Classical Heisenberg spins on the rectangular lattice, with J₁, J₂, J₃, J₅ and J₆

The infinite rectangular lattice consists of the integer points (x, y), with metric R² = x² + 2y². Each site has a classical unit vector S in three dimensions, and H = Σ J Sᵢ·Sⱼ, counting each pair once, with couplings labelled by symmetry class.

class | R² | example | pairs per site
1 | 1 | (0,0) to (1,0) | 1
2 | 2 | (0,0) to (0,1) | 1
3 | 3 | (0,0) to (1,1) | 2
5 | 6 | (0,0) to (2,1) | 2
6 | 8 | (0,0) to (0,2) | 1

Bound the ground-state energy per site, E₀, for (J₁, J₂, J₃, J₅, J₆) = (−5, 2, 2, 1, 1), (4, 2, 1, 1, 1), (10, 4, 2, −1, 1) and (3, 1, 1, 1, −1).

The Luttinger–Tisza method relaxes |S| = 1 on every site to ⟨|S|²⟩ = 1 on average. The energy is then a quadratic form in Fourier modes, so E₀ ≥ min λ(k), where λ is Λ = ½ Σ J e^(ik·r), summed over the separations r. Here k·r = ux + vy.
Λ = J₁ cos u + J₂ cos v + 2J₃ cos u cos v + 2J₅ cos 2u cos v + J₆ cos 2v

Symmetric points of the zone give:
k₁ = (0°, 0°): J₁ + J₂ + 2J₃ + 2J₅ + J₆
k₂ = (180°, 0°): J₂ + 2J₅ + J₆ − J₁ − 2J₃
k₃ = (0°, 180°): J₁ − J₂ − 2J₃ − 2J₅ + J₆
k₄ = (180°, 180°): 2J₃ + J₆ − J₁ − J₂ − 2J₅

For (−5, 2, 2, 1, 1), in terms of each class's mean C = ⟨Sᵢ·Sⱼ⟩, the energy per site is E = −5C₁ + 2C₂ + 4C₃ + 2C₅ + C₆ ≥ −14. A squared sum of the spins a, b, c, … of a cluster is never negative, and averaging it over the cluster's symmetry images constrains these means. Brackets give the classes of its pairs.
On the right triangle a (0,0), b (1,0), c (0,1) [ab in class 1; ac in 2; bc in 3], ⟨|2b + c − a|²⟩ = 6 − 4C₁ − 2C₂ + 4C₃, so L₁ = 3 − 2C₁ − C₂ + 2C₃ ≥ 0.
On the straight row a (0,0), b (0,1), c (0,2) [ab, bc in 2; ac in 6], ⟨|a + 2b + c|²⟩ = 6 + 8C₂ + 2C₆, so L₂ = 3 + 4C₂ + C₆ ≥ 0. So E + 12 = 2L₁ + L₂ + (1 − C₁) + 2(1 + C₅) ≥ 0.
In floating point, λ = 4, 6, −12, 6 at the symmetric points. The least found is −12, at k₃.
Collinear spins at azimuth k·r on the site at r, with k = (0°, 180°), all at polar angle 90° (as whenever none is given), have C = (1, −1, −1, −1, 1) and E = −12. So E₀ = −12. Relative to the size of the upper bound, the gaps were 17% (bonds) and 0 (squares). The lower bound used only ⟨|S|²⟩ = 1, so it holds for every mode. The uniform mode has eigenvalue 4, so at magnetization M, E ≥ −12 + 16M², and a field h ≥ 32, which adds −hM, saturates the spins.

For (4, 2, 1, 1, 1), E = 4C₁ + 2C₂ + 2C₃ + 2C₅ + C₆ ≥ −11.
On (0,0), (2,1), (0,2) [ab, bc in 5; ac in 6], L₃ = ⟨|a + b + c|²⟩ = 3 + 4C₅ + 2C₆ ≥ 0.
On the rectangle a (0,0), b (1,0), c (0,1), d (1,1) [ab, cd in 1; ac, bd in 2; ad, bc in 3], ⟨|a + b + c + d|²⟩ = 4 + 4C₁ + 4C₂ + 4C₃, so L₄ = 1 + C₁ + C₂ + C₃ ≥ 0. So E + 11/2 = (1/2)L₃ + 2L₄ + 2(1 + C₁) ≥ 0.
Here λ = 11, −1, −1, −5 at the symmetric points. A numerical search suggests the line k = (180°, q). Along it, with t = cos q, λ = 2t² + 2t − 5, which is least at t = −1/2, where it is −11/2. The least found is −11/2, at k = (180°, 120°).
Coplanar spins with k = (180°, 120°) have C = (−1, −1/2, 1/2, −1/2, −1/2) and E = −11/2. So E₀ = −11/2. The gaps were 100% (bonds) and 0 (squares).

For (10, 4, 2, −1, 1), E = 10C₁ + 4C₂ + 4C₃ − 2C₅ + C₆ ≥ −21.
On the sites of L₃, L₅ = ⟨|a − b + c|²⟩ = 3 − 4C₅ + 2C₆ ≥ 0. So E + 23/2 = 4L₄ + (1/2)L₅ + 6(1 + C₁) ≥ 0.
Here λ = 17, −11, 5, −7 at the symmetric points. A numerical search suggests the line k = (180°, q). Along it, with t = cos q, λ = 2t² − 2t − 11, which is least at t = 1/2, where it is −23/2. The least found is −23/2, at k = (180°, 60°).
Coplanar spins with k = (180°, 60°) have C = (−1, 1/2, −1/2, 1/2, −1/2) and E = −23/2. So E₀ = −23/2. The gaps were 83% (bonds) and 0 (squares).

For (3, 1, 1, 1, −1), E = 3C₁ + C₂ + 2C₃ + 2C₅ − C₆ ≥ −9.
On (0,0), (1,0), (2,1) [ab in 1; bc in 3; ac in 5], ⟨|2a + b + c|²⟩ = 6 + 4C₁ + 2C₃ + 4C₅, so L₆ = 3 + 2C₁ + C₃ + 2C₅ ≥ 0. So E + 5 = L₄ + L₆ + (1 − C₆) ≥ 0.
Here λ = 7, −3, −3, −5 at the symmetric points. The least found is −5, at k₄.
Collinear spins with k = (180°, 180°) have C = (−1, −1, 1, −1, 1) and E = −5. So E₀ = −5. The gaps were 80% (bonds) and 0 (squares).